Barta's bound for the XXZ model on a 10-site fragment of the body-centred cubic lattice

For 10 spins 1/2, H = Σ (SᵢˣSⱼˣ + SᵢʸSⱼʸ + 0.5 SᵢᶻSⱼᶻ) over 14 bonds: 1–3, 1–5, 2–4, 2–6, 3–7, 3–8, 4–7, 4–9, 4–10, 5–7, 5–8, 5–10, 6–9, 6–10. Bound the lowest energy E with total Sᶻ = 0, and the step from E to the lowest energy with Sᶻ = 1.

Bounds are rounded outwards (lower ones down, upper ones up) unless marked “about”, and the stars' minima are rounded down. Errors and the step's range come from the printed bounds.

Rotating the sublattice {3,4,5,6} by π about z (Marshall) makes every exchange element −1/2, so E ≥ min Hψ/ψ for any ψ > 0 on the 252 configurations with 5 spins down. If a counts antiparallel bonds, ψ = 1 has Hψ/ψ = 1.75 − 0.75a. As a is at most 12 and averages 14×2×5×5/(10×9) = 70/9, −7.25 ≤ E ≤ −4.083.

Take ψ = tᵃ with t = 1.22. Exchanging an antiparallel bond's spins adds −½t^(the change in a) to the diagonal energy. The worst configuration at each a:
a | configurations | down spins of the worst | Hψ/ψ
12 | 10 | {1,4,6,7,8} | −1.25 − ½(2t⁻¹ + 6t⁻² + 4t⁻³) ≥ −5.187
11 | 8 | {1,4,5,6,8} | −1 − ½(3t + t⁻¹ + 3t⁻³ + 3t⁻⁴ + t⁻⁵) ≥ −4.928
10 | 14 | {1,4,5,6,7} | −0.75 − ½(2t² + t + t⁻¹ + 2t⁻² + 3t⁻³ + t⁻⁴) ≥ −4.982
9 | 40 | {2,3,5,6,7} | −0.5 − ½(t³ + t² + t + 1 + 3t⁻¹ + 2t⁻²) ≥ −5.164
8 | 64 | {1,2,5,6,7} | −0.25 − ½(2t² + 4t + 2) ≥ −5.179
7 | 64 | {1,2,4,5,7} | −½(t³ + 3t² + 3t) ≥ −4.971
6 | 40 | {2,3,4,7,9} | 0.25 − ½(2t⁵ + 4t) ≥ −4.893
5 | 8 | {1,2,3,5,8} | 0.5 − ½(t³ + 2t² + 2t) ≥ −3.117
4 | 2 | {2,4,6,7,9} | 0.75 − ½(2t³ + 2t²) ≥ −2.555
2 | 2 | {1,3,5,7,8} | 1.25 − ½(2t⁵) ≥ −1.453
So E ≥ −5.187. Raising t worsens the row a = 8, and lowering it a = 12. Numerically, those values of a hold 21% and 17% of the true state's weight.

For comparison, a star of d bonds with Sᶻ = m has its lowest level at −Δ/4 − ½√((d+1)²/4 + (Δ² − 1)m²) if |m| ≤ (d − 1)/2, where Δ = 0.5 is the zz coupling. Its polarized states, at Δd/4, lie higher. H is the sum of the stars of 3 and 4 bonds around {3,4,5,6}, with the minima −0.125 − 4/4 and −0.125 − ½√(2.5² − 0.75×0.5²), so E ≥ −2×1.125 − 2×1.357 = −4.964.

The eigenvector certifies −4.70295 ≤ E ≤ −4.70294. Barta's and Rayleigh's bounds, each optimized, with parameters counted after symmetry and errors relative to that upper end:
  tᵃ (1 parameter): −5.182 (10%) and −4.609 (2.0%)
  a factor per bond (5 parameters): −5.033 (7.0%) and −4.631 (1.5%)
  + pairs at distance 2 (12 parameters): −4.774 (1.5%) and −4.6999 (0.065%)
  + all pairs (13 parameters): −4.767 (1.4%) and −4.6999 (0.065%)
Rayleigh's best t is about 1.249, and at its unrounded value Barta's bound is about −5.3.

With 4 spins down, such functions give [−4.645, −4.5379]. So by them alone the step lies between −4.645 + 4.6999 = 0.0549 and −4.5379 + 4.767 = 0.2291. That sector's eigenvector certifies [−4.54669, −4.54668], and the two eigenvectors narrow the difference to [0.15625, 0.15627].